Gap of a frustration-free condensate with 3 modes

N bosons with annihilators a, b, c have the Hamiltonian H/N, where H = B₁†B₁ + B₂†B₂ + B₃†B₃ + B₄†B₄ and
B₁ = a² − ac
B₂ = a² − b²
B₃ = ab − b²
B₄ = ac − c²
Bound the least nonzero level Δ as N → ∞.

All bounds are rounded outwards (lower ones down, upper ones up). The percentage width comes from the printed bounds.

H is a sum of positive terms hᵢⱼ, one for each pair of particles. On monomials in the creation operators it acts by differentiation, and is an integer matrix. Two particles: H = [[4,0,−1,−2,0], [0,1,0,−2,0], [−2,0,2,0,−2], [−2,−1,0,4,0], [0,0,−1,0,2]] on a²,ab,ac,b²,c²; and H = 0 on any other pair. So a pair term has norm at most 6.437.

Upper bounds. A condensate φ on which every B vanishes has zero energy. Move one boson to an eigenvector of the weighted sum of ∇B∇Bᵀ/|φ|². That state is an eigenstate of H/N up to an error of order 1/√N, so each nonzero eigenvalue x is at least Δ. For example, by amplitudes a:b:c,
1:1:1 has [[7,−5,−2], [−5,5,0], [−2,0,2]]/3, x(3x² − 14x + 10) = 0, so Δ ≤ (7 − √19)/3 ≤ 0.88037.

Lower bounds. H² sums products of pair terms that coincide (≥ 0), share one particle (T) or are disjoint (R ≥ 0). If T + tR ≥ κH for n particles and some fixed t, averaging over the n-subsets of N particles gives T + tR(n − 3)/(N − 3) ≥ κH(N − 2)/(n − 2). For large N the left side is at most H², so Δ ≥ κ/(n − 2). For n = 3, κ is the least generalized eigenvalue away from the zero mode. On the class of connected states on which H acts:
a³,a²b,a²c,ab²,abc,ac²,b³,b²c,bc²,c³: H = [[12,0,−2,−2,0,0,0,0,0,0], [0,6,0,−2,−1,0,−6,0,0,0], [−6,0,8,0,0,−4,0,−2,0,0], [−6,−2,0,6,0,0,−6,0,0,0], [0,−2,0,0,3,0,0,−2,−2,0], [0,0,−4,0,0,6,0,0,0,−6], [0,−2,0,−2,0,0,12,0,0,0], [0,0,−2,0,−1,0,0,4,0,0], [0,0,0,0,−1,0,0,0,2,0], [0,0,0,0,0,−2,0,0,0,6]], T = [[102,0,−28,−20,0,6,12,4,0,0], [0,26,0,−6,−3,0,−48,2,0,0], [−84,0,58,8,0,−36,0,−8,0,18], [−60,−6,8,36,2,0,−66,0,0,0], [0,−6,0,4,4,0,0,−4,−2,0], [18,0,−36,0,0,42,0,4,0,−48], [12,−16,0,−22,0,0,102,0,0,0], [12,2,−8,0,−2,4,0,0,2,0], [0,0,0,0,−1,0,0,2,0,0], [0,0,6,0,0,−16,0,0,0,30]], 34κ⁹ − 1094κ⁸ + 13377κ⁷ − 75966κ⁶ + 184161κ⁵ − 40082κ⁴ − 471786κ³ + 404068κ² + 81616κ − 59200 = 0, κ = −1.411
That proves nothing.

Lower bounds on Δ as n grows. Knabe's version uses only the n-particle gap ε and the pair term's norm, and the other columns are κ/(n − 2):
n | largest matrix | gap ε of H ≥ | Knabe (ε − 6.437)/(n − 2) | t = 0 | t = 1 | t = 100 | seconds
3 | 10 | 0.8815 | none | fails (≈ −1.4) | fails (≈ −1.4) | fails (≈ −1.4) | 0.01
4 | 15 | 1.773 | none | fails (≈ −0.24) | 0.365 | 0.782 | 0.02
5 | 21 | 2.896 | none | 0.263 | 0.549 | 0.869 | 0.02
7 | 36 | 4.987 | none | 0.414 | 0.683 | 0.8756 | 0.03
10 | 66 | 7.66 | 0.152 | 0.468 | 0.759 | 0.8778 | 0.04
15 | 136 | 12.07 | 0.433 | 0.514 | 0.806 | 0.8789 | 0.1
25 | 351 | 20.88 | 0.627 | 0.554 | 0.838 | 0.87957 | 0.6

So 0.87957 ≤ Δ ≤ 0.88037, a width of 0.091% of the upper bound. A worst state (uncertified) at n = 25, t = 100 has mean composition 32:33:35%, against 33:33:33% (100% in all before rounding) for the best condensate above.